Exact dimer ground states of a spin-½ chain with two dimers per cell

Each cell n ∈ ℤ has spins aₙ, bₙ, cₙ and dₙ of length ½ (ħ = 1), in that order. With Tₙ = aₙ + bₙ and Uₙ = cₙ + dₙ,

H = D + λV, D = Σₙ [0.5 Tₙ² + 0.5 Uₙ²], V = Σₙ [bₙ·Tₙ₊₁ + dₙ·Tₙ₊₁ + cₙ·Tₙ + dₙ·Tₙ].

Singlets on these dimers have energy 0. Bracket the range −λ₋ ≤ λ ≤ λ₊ in which no state is lower.

Bounds are rounded outwards (lower ones down, upper ones up), but values after ≈ are rounded to the nearest. Percentages come from the printed bounds.

If C is a spin, or a sum of spins, outside a dimer of total spin T, and has length at most ℓ, then −r T²/2 ≤ C·T ≤ ℓ T²/2, with r = 1 for ℓ = ½ and ℓ + 1 otherwise, the triplet being the worst case. H ≥ 0 as long as each dimer's term in D pays for its terms in λV.

For λ > 0, the terms of V, grouped by dimer, obey (bₙ₋₁ + dₙ₋₁ + cₙ + dₙ)·Tₙ ≥ −3 Tₙ²/2, so λ₊ ≥ 1/3. H is also the sum of the translates of

0.26 T₂² + 0.24 T₃² + 0.01 U₁² + 0.49 U₂² + λ[0.4 b₁·T₂ + 0.6 b₂·T₃ + 0.36 d₁·T₂ + 0.64 d₂·T₃ + c₂·T₂ + d₂·T₂],

which on b₁…b₃ first turns negative at |λ| = 0.6813 for total spin ½, 0.6873 for 3/2, 0.8340 for 5/2 and 3.0177 for 7/2 (and no sooner for any other), so λ₊ ≥ 0.681.

Any state with ⟨λV⟩ < 0 wins once |λ| > ⟨D⟩/|⟨V⟩|. Trial states that gained little or nothing are left out. As a product state that repeats every two cells, couple b₁ + c₂ (spin 1) with a₂ to total spin ½, pointing up, so that, for example, ⟨b₁·a₂⟩ = −1/2, ⟨bᶻ₁⟩ = 1/3 and ⟨aᶻ₂⟩ = −1/6; likewise c₁ + b₂ with d₁, pointing down; couple d₂ with a₃ to a singlet, so that ⟨d₂·a₃⟩ = −3/4. Per cell this has ⟨D⟩ = 23/18 and ⟨V⟩ = −4/3, so λ₊ ≤ 23/24 ≈ 0.9583. The best state of a finite run, with singlets elsewhere, gives λ₊ ≤ 0.8835 on c₁…d₂ (total spin 0), 0.7916 on a₁…d₂ (0), 0.7815 on c₁…d₃ (0) and 0.7670 on a₁…d₃ (0). Matrix-product states of bond dimension χ give λ₊ ≤ 1.3275/1.7527 ≤ 0.7575 (χ = 4), 1.1735/1.6273 ≤ 0.7212 (χ = 8) and 1.1048/1.5403 ≤ 0.7173 (χ = 16). The shares printed above for b₁…b₃ are rounded, so its optimized bound below is higher. Sharing each term among its copies in a cluster, equally or optimally, gives these lower bounds on λ₊:

best cluster tried of each length | equal shares | optimized | short of 0.7173 by | time
a₁…b₂ | 0.580 | 0.6339 | 12% | 0.02 s
d₁…b₃ | 0.587 | 0.6439 | 10% | 0.02 s
c₁…b₃ | 0.483 | 0.644 | 10% | 0.03 s
b₁…b₃ | 0.453 | 0.682 | 4.9% | 0.05 s
a₁…b₃ | 0.609 | 0.693 | 3.4% | 0.2 s
d₁…b₄ | 0.643 | 0.693 | 3.4% | 0.6 s
a₁…d₃ | 0.575 | 0.694 | 3.2% | 3 s

So 0.694 ≤ λ₊ ≤ 0.7173. The lower bound comes from the row a₁…d₃, and the upper from the state with χ = 16, by separate certificates that are not printed.

For λ < 0, the terms of −V, grouped by dimer, obey −(bₙ₋₁ + dₙ₋₁ + cₙ + dₙ)·Tₙ ≥ −2 Tₙ²/2, so λ₋ ≥ 1/2. H is also the sum of the translates of

0.125 T₁² + 0.375 T₂² + 0.5 U₁² + λ[b₁·T₂ + d₁·T₂ + c₁·T₁ + d₁·T₁],

which on a₁…b₂ first turns negative at |λ| = 1.0794 for total spin 1, 1.1000 for 2 and 1.0000 for 3 (and no sooner for any other), so λ₋ ≥ 1.

As a product state that repeats every cell, point a₁, b₁, c₁, d₁ up. Per cell this has ⟨D⟩ = 2 and ⟨V⟩ = 2, so λ₋ ≤ 1. So λ₋ = 1 exactly.